Levels of a power plus a logarithm, bounded by its classical partition function

In the continuum in three dimensions, H = −∇² + V(r) (ħ = 1, mass ½), with V(r) = r + 4 ln r. Bound the lowest level E for ℓ = 1, 2, 3, 7, 8 and 10, from integrals of the Boltzmann factor e^(−tV). Errors, in brackets, are relative to the kinetic energy.

Bounds are rounded outwards (lower ones down, upper ones up). Errors come from the printed numbers, unless stated otherwise.

Dividing out r^ℓ makes each of these levels a ground state in D = 3 + 2ℓ dimensions. There the classical partition function is Z = cJ/t^(D/2), with J = ∫r^(D−1) e^(−tV) dr and c = 2^(1−D)/Γ(D/2). Golden–Thompson gives e^(−tE) ≤ Z for every t (Symanzik's bound). One can instead bound the kinetic energy by the density's entropy (log-Sobolev), and then use Gibbs' variational principle. That raises the bound to E ≥ (D ln(e/2) − ln Z)/t, which is exact for an oscillator. For comparison, Hardy's inequality gives E ≥ min[V + 0.25(D − 2)²/r²]. From above, ψ = e^(−tV/2) has the energy ⟨V⟩ + 0.25t²⟨V′²⟩, where V′ = 4/r + 1. Integrals are enclosed in interval arithmetic, and errors are measured from the middle of a validated node count's interval.

For ℓ = 1, D = 5, c = 1/(12√π) and 5.341 < E < 5.342, with a kinetic energy near 2.72.
- Hardy's inequality gives the minimum of V + 2.25/r², at r ≈ 0.95, so E ≥ 3.23 (78%).
- Symanzik, at t = 0.94: J ≈ 0.9810 and ln Z ≈ −2.922, so E ≥ 3.10 (82%).
- Log-Sobolev, at t = 0.89: J ≈ 1.048, so tE is at least about 1.534 + 2.719, and E ≥ 4.77 (21%). Numerically, Gibbs' step causes 89% of the unrounded error.
- The trial state, at t = 0.65: ⟨V⟩ ≈ 8.027 and ⟨V′²⟩ ≈ 16.786, so E ≤ 9.81 (164%).

The log-Sobolev bound in the other sectors:
ℓ | c | t | J | ln Z | lower
2 | 1/(120√π) | 1.2 | 0.7377 | −6.302 | 7.04 (13%)
3 | 1/(1680√π) | 1.4 | 0.9496 | −9.565 | 8.80 (8.4%)
7 | 1/(518918400√π) | 2.1 | 29.29 | −23.569 | 13.70 (3.3%)
8 | 1/(17643225600√π) | 2.2 | 183.5 | −26.444 | 14.67 (2.7%)
10 | 1/(28158588057600√π) | 2.5 | 3214.5 | −34.0032 | 16.424 (2.0%)

The other two lower bounds, the trial state's upper bound, and the true level with its uncertified kinetic energy:
ℓ | Hardy | Symanzik | trial state | E between | ⟨T⟩
2 | 5.89 (51%) | 5.25 (73%) | 9.80 (80%) | 7.421 and 7.422 | 2.98
3 | 7.83 (39%) | 6.89 (68%) | 10.64 (49%) | 9.071 and 9.072 | 3.22
7 | 13.03 (20%) | 11.34 (61%) | 14.44 (15%) | 13.835 and 13.836 | 4.07
8 | 14.03 (18%) | 12.20 (61%) | 15.31 (12%) | 14.784 and 14.785 | 4.27
10 | 15.84 (15%) | 13.75 (60%) | 16.92 (8.7%) | 16.5174 and 16.5175 | 4.64

Hardy beats Symanzik for ℓ = 1, 2, 3, 7, 8 and 10, but never beats log-Sobolev here.